Is BeH₂ linear or bent?

Let ρ be the departure of the H–Be–H angle of BeH₂ from 180°, in radians, and model the bend as motion in a whole plane with radius ρ. In cm⁻¹,

H = −23.1∇² + V, V = 5711ρ² + 275ρ⁴.

V was fitted to CCSD(T)/def2-TZVPPD energies along a relaxed scan to ρ = 0.8 (rms error 0.6 cm⁻¹), and K = 23.1 comes from the mass-weighted length of that path's inner part; the rounded numbers define H. Its levels E(n, ℓ) have n radial nodes and angular momentum ℓ. Bound γ = 1 − 4[E(0,1) − E(0,0)]/[E(1,0) − E(0,0)], which is −1 for a harmonic linear molecule and +1 for a rigidly bent one. All claims are about this model, not about experiment.

Bounds, including derived ones, are rounded outwards (lower ones down, upper ones up). Slacks come from the printed numbers.

V is lowest at 180°, with harmonic quantum 2√(23.1·5711) = 726.4. Put t = ρ². The uncertainty relation in sector ℓ is ⟨−∇²⟩⟨t⟩ ≥ (ℓ + 1)², so a line under V(t) gives a bound. V exceeds its tangent at t = b by 275(t − b)². For ℓ = 0, b = 0.06 gives −0.99 + 2√(23.1·5744), so E(0,0) ≥ 727.5. For ℓ = 1, b = 0.1 gives −2.75 + 4√(23.1·5766), so E(0,1) ≥ 1457.0. For ℓ = 2, b = 0.2 gives −11.00 + 6√(23.1·5821), so E(0,2) ≥ 2189.1.

From above, the radial function ρ^p exp(−kt) has ⟨tʲ⟩ = (p + 1)…(p + j)/(2k)ʲ and kinetic energy 2Kk(1 + ℓ²/p), or 2Kk at ℓ = 0. For ℓ = 0, p = 0 and k = 7.91 give kinetic energy 365.44200 and ⟨V⟩ = 360.99874 + 2.19761, so E(0,0) ≤ 728.6384. For ℓ = 1, p = 1 and k = 7.93 give kinetic energy 732.73200 and ⟨V⟩ = 720.17654 + 6.55960, so E(0,1) ≤ 1459.4682. For ℓ = 2, p = 2 and k = 7.96 give kinetic energy 1103.25600 and ⟨V⟩ = 1076.19347 + 13.02050, so E(0,2) ≤ 2192.4700.

Barta's bound, the least local energy Hψ/ψ of a nodeless radial function, can follow the shape of V. The function exp(−11.25161t)(1 + 0.0561t)^60 has local energy

(728.63 + 81.9537t − 0.799105t² + 12.0135t³ + 0.865483t⁴)/(1 + 0.0561t)²,

which dips to 728.63036 at t = 0 and 728.63089 at t = 0.13. The table gives its minimum, checked by Sturm's theorem, and each bound's slack, which is its distance to the opposite bound in the last row of the final table, relative to the zero-point energy 728.6.

ℓ | Barta's function | bound | slack | slack of the tangent | slack from above
0 | exp(−11.25161t)(1 + 0.0561t)^60 | 728.6303 | 0.00088% | 0.16% | 0.00023%
1 | ρ exp(−9.07796t)(1 + 0.164t)^7.2 | 1459.395 | 0.0094% | 0.34% | 0.00070%
2 | ρ² exp(−9.1773t)(1 + 0.151t)^8.4 | 2192.34 | 0.017% | 0.46% | 0.0014%

E(1,0) has a node, so Barta's bound does not reach it. Write V = −21.56 + 5865ρ² + 275(ρ² − 0.28)², and replace the square of R = ρ² − 0.28 by RPR ≤ R², where P projects on N states of the oscillator in front, as Bazley and Fox do. That lowers every level and leaves a finite matrix. With Ritz values from above, in N + 1 states:

N | E(0,0) | E(0,1) | E(0,2) | E(1,0) | γ | time
1 | [727.5, 728.7] | [1457.3, 1459.5] | [2189.2, 2192.5] | [2188.0, 2194.7] | [−1.007, −0.986] | 10 ms
2 | [728.63664, 728.63670] | [1459.4631, 1459.4632] | [2192.4601, 2192.4603] | [2190.3, 2194.7] | [−1.0000, −0.9939] | 10 ms
3 | [728.63669, 728.63670] | [1459.4631, 1459.4632] | [2192.4601, 2192.4603] | [2194.6403, 2194.6404] | [−0.994065, −0.994064] | 10 ms

So in this model BeH₂ is close to the linear limit. E(1,0) − E(0,2), which is zero for an oscillator, lies in [2.1800, 2.1803]; first order in 275ρ⁴ gives 2·275·23.1/5711 = 2.22.

Gaps and ratios use the printed bounds unless stated. Intermediate decimals and uncertified values are each rounded from full precision. The verdict uses the row N = 3.